Two-electron density-matrix bounds for HSOH, (10e, 8o)

The model geometry is C1, with these bond lengths in Å: S–O 1.67; O–H1 0.97; S–H2 1.36. Angles: H1–O–S 107°, H2–S–O 99°. Dihedral: H1–O–S–H2 −93°. H is the Coulomb Hamiltonian of 10 electrons in the 8 natural orbitals of a singlet CASSCF/cc-pVDZ solution, with 8 inner orbitals kept full. This finite model is defined by its integrals in double precision, and its lower bounds say nothing about the continuum.

Orbitals (main atomic weights; outer means beyond the valence shells):
1: on S; S 3s 76%, S 3p 16%
2: on O; O 2s 74%, O 2p 16%
3: O 2p
4: σ(O–H1); O 2p 66%, H1 1s 29%
5: σ(S–O); O 2p 62%, S 3p 33%
6: σ*(S–O); S 3p 48%, O 2p 26%, non-valence 14%
7: σ*(O–H1); H1 1s 57%, O 2p 21%, non-valence 14%
8: outer O p

The determinant Φ with occupations |22222000⟩ lies at −473.5192 hartree. E is H's lowest singlet eigenvalue, in millihartree (mEh) from there, and −E will be called the correlation energy. How closely does each positivity condition bound E, and what does it forbid?

Energy bounds are rounded outwards (lower ones down, upper ones up). The gaps and percentages that follow come from the printed numbers, and are rounded down where marked ≥.

⟨H⟩ is linear in the one- and two-electron density matrices (the moments), so its minimum under conditions that every state obeys is a lower bound, here certified in interval arithmetic. The minimizing moments are called the optimum. With annihilators a, occupations n = a†a and their total N, ⟨B†B⟩ ≥ 0 for any linear combination B of monomials aa (D), a†a† (Q) or a†a (G). For aaa (T1) or a†aa (T2), the three-electron terms cancel in ⟨B†B + BB†⟩ ≥ 0. The moments are spin-invariant, and obey the sum rules ⟨X(N − 10)⟩ = ⟨XS_z⟩ = 0 for X = 1 or a†a. So the 10 electrons form 15 singlet and 30 triplet pairs, and the 6 holes 6 and 9. The 1,108 distinct moments fill blocks of these sizes.
operators | size
D, Q, spin 0 | 36
D, Q, spin 1 | 28
G, spin 0 | 64
G, spin 1 | 64
T1, spin 1/2 | 168
T1, spin 3/2 | 56
T2, spin 1/2 | 512
T2, spin 3/2 | 224

H couples Φ by V = 192 mEh to a function with occupations |22220200⟩ that lies Δ = 1580 above it, so those two alone reach about Δ/2 − √(V² + Δ²/4) = −23. Full CI (1,176 singlet functions) gives a state Ψ with the leading weights |22222000⟩ 0.962, |22220200⟩ 0.0096, |22202020⟩ 0.0070, |22121101⟩ 0.0062, |22112011⟩ 0.0046, |22211110⟩ 0.0043 and occupations 1.999, 1.998, 1.981, 1.976, 1.969, 0.033, 0.025, 0.018. Ψ proves E ≤ −98.270 and is numerically exact, so a lower bound's gap to that is its own slack. Among cheaper upper bounds, CISD (136 functions) gives −94.5, CISDT (466 functions) gives −94.7 and CISDTQ (901 functions) gives −98.231.

In the ladder, Pauli caps each spin orbital at one electron. An eigenvalue is the least value of a condition's mean square over B with coefficients of norm 1, and the last column has those below −10⁻⁵ of the next two conditions, at each optimum.
conditions | E ≥ | gap | gap over −E | seconds | eigenvalues
D | −8882 | 8783.73 | 8938% | 1.2 | Q −4.0, G −20
D+Pauli | −5758 | 5659.73 | 5759% | 1.0 | Q −1.0, G −7.1
DQ | −549 | 450.73 | 459% | 1.2 | G −0.91, T1 −0.18
DG | −115.07 | 16.80 | 17% | 1.6 | Q −0.028, T1 −0.020
DQG | −102.73 | 4.46 | 4.5% | 1.9 | T1 −0.0021, T2 −0.0027
DQG+T1 | −101.07 | 2.80 | 2.8% | 3.5 | T2 −0.0011
DQG+T2 | −98.528 | 0.258 | 0.26% | 37 | –
DQG+T1+T2 | −98.527 | 0.257 | 0.26% | 39 | –

D alone lets orbital 1 [on S] hold 4.89 electrons, and Pauli closes 36% of the D gap.

The D+Pauli optimum violates Q, for example on orbital 1 [on S]. For B = a†₁↑a†₁↓, B†B = (1−n₁↑)(1−n₁↓) = 1 − n₁↑ − n₁↓ + n₁↑n₁↓ has the rounded mean 0.000 in Ψ, but −0.970 in that optimum. In all, Q closes 92% of the D+Pauli gap. Imposing this inequality alone gives E ≥ −5420, or 6.5% of the gain from Q.

The DQ optimum violates G, for example on orbitals 3 [O 2p], 4 [σ(O–H1)], 5 [σ(S–O)], 6 [σ*(S–O)], 7 [σ*(O–H1)] and 8 [outer O p]. Take B₁ = a†₈↓a₃↓, B₂ = a†₆↓a₅↓ and B₃ = a†₄↑a₇↑.
rounded mean of | Ψ | DQ
B₁†B₁ = n₃↓(1−n₈↓) = n₃↓ − n₃↓n₈↓ | 0.990 | 0.920
B₂†B₂ = n₅↓(1−n₆↓) = n₅↓ − n₅↓n₆↓ | 0.983 | 0.919
B₃†B₃ = (1−n₄↑)n₇↑ = n₇↑ − n₄↑n₇↑ | 0.012 | 0.079
B₁†B₂ = a†₃↓a₈↓a†₆↓a₅↓ = −a†₃↓a†₆↓a₈↓a₅↓ | 0.009 | 0.000
B₁†B₃ = a†₃↓a₈↓a†₄↑a₇↑ = −a†₃↓a†₄↑a₈↓a₇↑ | −0.039 | −0.270
B₂†B₃ = a†₅↓a₆↓a†₄↑a₇↑ = −a†₄↑a†₅↓a₇↑a₆↓ | −0.038 | −0.269
For B = B₁ + B₂ + 3B₃, the last column gives ⟨B†B⟩ = 0.920 + 0.919 + 9×0.079 + 2×0.000 − 6×0.270 − 6×0.269 = −0.684, against 1.637 in Ψ. In all, G closes 99.0% of the DQ gap. Imposing this 3×3 block alone gives E ≥ −522, or 6.1% of the gain from G. All of G on these 6 orbitals gives E ≥ −110.75, or 98% of that gain.

The DG optimum violates Q, for example on orbitals 2 [on O], 3 [O 2p] and 8 [outer O p]. Take B₁ = a†₈↑a†₈↓, B₂ = a†₃↑a†₃↓ and B₃ = a†₂↑a†₂↓.
rounded mean of | Ψ | DG
B₁†B₁ = (1−n₈↑)(1−n₈↓) = 1 − n₈↑ − n₈↓ + n₈↑n₈↓ | 0.985 | 0.985
B₂†B₂ = (1−n₃↑)(1−n₃↓) = 1 − n₃↑ − n₃↓ + n₃↑n₃↓ | 0.004 | 0.003
B₃†B₃ = (1−n₂↑)(1−n₂↓) = 1 − n₂↑ − n₂↓ + n₂↑n₂↓ | 0.001 | 0.002
B₁†B₂ = a₈↓a₈↑a†₃↑a†₃↓ = a†₃↑a†₃↓a₈↓a₈↑ | −0.056 | −0.071
B₁†B₃ = a₈↓a₈↑a†₂↑a†₂↓ = a†₂↑a†₂↓a₈↓a₈↑ | −0.010 | −0.044
B₂†B₃ = a₃↓a₃↑a†₂↑a†₂↓ = a†₂↑a†₂↓a₃↓a₃↑ | 0.001 | −0.003
For B = B₁ + 6B₂ + 5B₃, the last column gives ⟨B†B⟩ = 0.985 + 36×0.003 + 25×0.002 − 12×0.071 − 10×0.044 − 60×0.003 = −0.329, against 0.442 in Ψ. In all, Q closes 73% of the DG gap. Imposing this 3×3 block alone gives E ≥ −114.36, or 5.8% of the gain from Q. All of Q on these 3 orbitals gives E ≥ −114.26, or 6.6% of that gain.

The DQG optimum violates T1, for example on orbitals 3 [O 2p], 4 [σ(O–H1)], 5 [σ(S–O)] and 8 [outer O p]. Take B₁ = a₈↑a₅↑a₃↑ and B₂ = a₈↑a₄↑a₃↑ (braces are anticommutators).
rounded mean of | Ψ | DQG
{B₁†, B₁} = n₃↑n₅↑n₈↑ + (1−n₃↑)(1−n₅↑)(1−n₈↑) = 1 − n₃↑ − n₅↑ − n₈↑ + n₃↑n₅↑ + n₃↑n₈↑ + n₅↑n₈↑ | 0.00029 | 0.00023
{B₂†, B₂} = n₃↑n₄↑n₈↑ + (1−n₃↑)(1−n₄↑)(1−n₈↑) | 0.00032 | −0.00009
{B₁†, B₂} = [n₃↑n₈↑ − (1−n₃↑)(1−n₈↑)]a†₅↑a₄↑ = −(1 − n₃↑ − n₈↑)a†₅↑a₄↑ | 0.00001 | 0.00039
The last column's −0.00009 for B₂ is already impossible, and the cross term makes it worse. For B = B₁ − B₂, ⟨B†B + BB†⟩ = 0.00023 − 0.00009 − 2×0.00039 = −0.00064, against 0.00059 in Ψ. In all, T1 closes 37% of the DQG gap. Imposing this 2×2 block alone gives E ≥ −102.71, or 1.2% of the gain from T1. All of T1 on these 4 orbitals gives E ≥ −102.71, or 1.2% of that gain.

The DQG optimum violates T2, for example on orbitals 4 [σ(O–H1)], 7 [σ*(O–H1)] and 8 [outer O p]. For B = a†₈↑a₇↑a₄↑, {B†, B} = n₄↑n₇↑(1−n₈↑) + (1−n₄↑)(1−n₇↑)n₈↑ = n₈↑ + n₄↑n₇↑ − n₄↑n₈↑ − n₇↑n₈↑ has the mean 0.0009 in Ψ, but −0.0004 in that optimum. In all, T2 closes 94% of the DQG gap. Imposing this inequality alone gives E ≥ −102.71, or 0.5% of the gain from T2. All of T2 on these 3 orbitals gives E ≥ −102.68, or 1.2% of that gain.

The DQG+T1 optimum violates T2, for example on orbitals 1 [on S] and 3 [O 2p]. For B = a†₁↓a₃↑a₁↑, {B†, B} = n₁↑(1−n₁↓)n₃↑ + (1−n₁↑)n₁↓(1−n₃↑) = n₁↓ − n₁↑n₁↓ + n₁↑n₃↑ − n₁↓n₃↑ has the mean 0.00004 in Ψ, but −0.00015 in that optimum. In all, T2 closes 91% of the DQG+T1 gap. Imposing this inequality alone gains next to nothing. All of T2 on these 2 orbitals gains next to nothing.

The optima's moments, here and above, are uncertified. In this selection, n with no arrow counts both spins, and S is an orbital's spin.
rounded mean of | Ψ | DQG+T1+T2 | DQG+T1 | DQG | DQ
n₁ | 1.999 | 1.999 | 1.999 | 1.999 | 1.996
n₂ | 1.998 | 1.998 | 1.998 | 1.998 | 1.998
n₃ | 1.981 | 1.981 | 1.980 | 1.980 | 1.841
n₄ | 1.976 | 1.975 | 1.975 | 1.974 | 1.843
n₅ | 1.969 | 1.968 | 1.968 | 1.966 | 1.843
n₆ | 0.033 | 0.033 | 0.035 | 0.037 | 0.162
n₇ | 0.025 | 0.025 | 0.027 | 0.027 | 0.158
n₈ | 0.018 | 0.018 | 0.019 | 0.019 | 0.159
a†₆↑a†₆↓a₅↓a₅↑ | −0.099 | −0.099 | −0.101 | −0.107 | −0.264
a†₇↑a†₇↓a₄↓a₄↑ | −0.084 | −0.085 | −0.087 | −0.092 | −0.262
a†₈↑a†₈↓a₃↓a₃↑ | −0.056 | −0.056 | −0.058 | −0.060 | −0.269
S₃·S₈ | −0.008 | −0.008 | −0.008 | −0.008 | −0.002
S₅·S₆ | −0.007 | −0.007 | −0.007 | −0.007 | −0.001

So −98.527 ≤ E ≤ −98.270. CISD provably holds at least 94.5/102.73 ≥ 91.9% of the correlation energy by DQG, and 94.5/98.527 ≥ 95.9% by DQG+T1+T2.